Two unequal rooms joined by two doors

The hard box 0 < x < 23, 0 < y < 12 has a thin hard wall at x = 12, open for 0 < y < 3 and 6 < y < 7. Bound the lowest levels of the continuum −∇².

Bounds, including those on the lowest level's shift, are rounded outwards (lower ones down, upper ones up). Gaps, percentages and the shift come from the printed numbers.

Without the wall, the first levels are 673π²/76176 = 0.08720 and 1105π²/76176 = 0.1432. With the doors shut, the first is π²/72 = 0.13707784. At energy E, the mode sin qy with q = mπ/12 has κ = √(q² − E), and with unit value at the wall and zero at both ends, its slope drops there by D = κ(coth 12κ + coth 11κ).

Weinstein's method lowers the levels by relaxing ψ = 0 on the wall to the single condition ∫gψ dy = 0. Take g = 4 on (3, 3.25), 2 on (3.25, 5.75), 5 on (5.75, 6), 6 on (7, 7.25) and 1 on (7.25, 12), so that G = ∫g sin qy dy = [4 cos(3q) − 2 cos(13q/4) + 3 cos(23q/4) − 5 cos(6q) + 6 cos(7q) − 5 cos(29q/4) − cos(12q)]/q. At E = 0.135:

m | κ | D | G | G²/D ≤
1 | 0.2578005i | −6.185 | 10.543 | −17.97
2 | 0.37304 | 0.7464 | 0.109 | 0.02
3 | 0.6942 | 1.388 | −0.847 | 0.52
4 | 0.9806 | 1.961 | −3.308 | 5.59
5 | 1.2564 | 2.513 | −0.600 | 0.15
6 | 1.527 | 3.054 | −0.923 | 0.28
7 | 1.7954 | 3.591 | 1.443 | 0.58
8 | 2.062 | 4.124 | 0.094 | 0.01
9 | 2.3274 | 4.655 | 0.780 | 0.14
10 | 2.592 | 5.184 | 1.175 | 0.27

The later terms add at most 5.72, for a total of at most −4.69. A negative total means that the constraint removes the one level below E, so λ₁ ≥ 0.135. From above, let ψ solve −∇²ψ = Eψ in each room. Across the doors it is piecewise linear, with 0 at the ends and 1 at 1.5, 1 at 2.5 and 1 at 6.5. Its transform is F = [2/3 sin(3q/2) + 2 sin(5q/2) − 2 sin(3q) − 2 sin(6q) + 4 sin(13q/2) − 2 sin(7q)]/q². At E = 0.137:

m | κ | D | F | F²D ≤
1 | 0.2616507i | −147.6 | 1.3475 | −268.0
2 | 0.37035 | 0.7410 | 1.342 | 1.4
3 | 0.6927 | 1.385 | 1.245 | 2.2
4 | 0.9796 | 1.959 | 1.764 | 6.1
5 | 1.2556 | 2.511 | 1.415 | 5.1
6 | 1.5266 | 3.053 | 0.093 | 0.1
7 | 1.795 | 3.590 | −0.377 | 0.6
9 | 2.327 | 4.654 | −0.268 | 0.4
10 | 2.5917 | 5.183 | −0.703 | 2.6
11 | 2.856 | 5.712 | −0.108 | 0.1

The modes that the table skips have F = 0. The later terms add at most 9.3, for a total of at most −240.1. This has the sign of ∫|∇ψ|² − Eψ², so λ₁ ≤ 0.137. With several functions of each kind the sums become matrices, whose negative eigenvalues count the levels. The first row below starts afresh, with a constant g on each piece of wall and a single hat function in each door, and later rows subdivide these, most finely near the wall's tips.

functions g, ψ | λ₁ | λ₂ | λ₃ | λ₄ | λ₁'s gap/shift | time
2, 2 | 0.1347 to 0.1365 | 0.1479 to 0.1494 | 0.3321 to 0.3389 | 0.3377 to 0.3422 | 184% | 0.1 s
10, 6 | 0.13598 to 0.13619 | 0.1489 to 0.1491 | 0.3362 to 0.3371 | 0.3416 to 0.3421 | 21% | 0.2 s
20, 14 | 0.136073 to 0.136119 | 0.1489 to 0.1491 | 0.3365 to 0.3368 | 0.3418 to 0.3420 | 4.7% | 0.3 s
40, 32 | 0.1360947 to 0.1360990 | 0.1490 to 0.1491 | 0.3366 to 0.3367 | 0.3419 to 0.3420 | 0.44% | 0.4 s

The shift of λ₁ from the shut room is 0.0009788 to 0.0009832, and the table divides by the first. That is 2.0% of what removing the wall would give, with 33% of it open.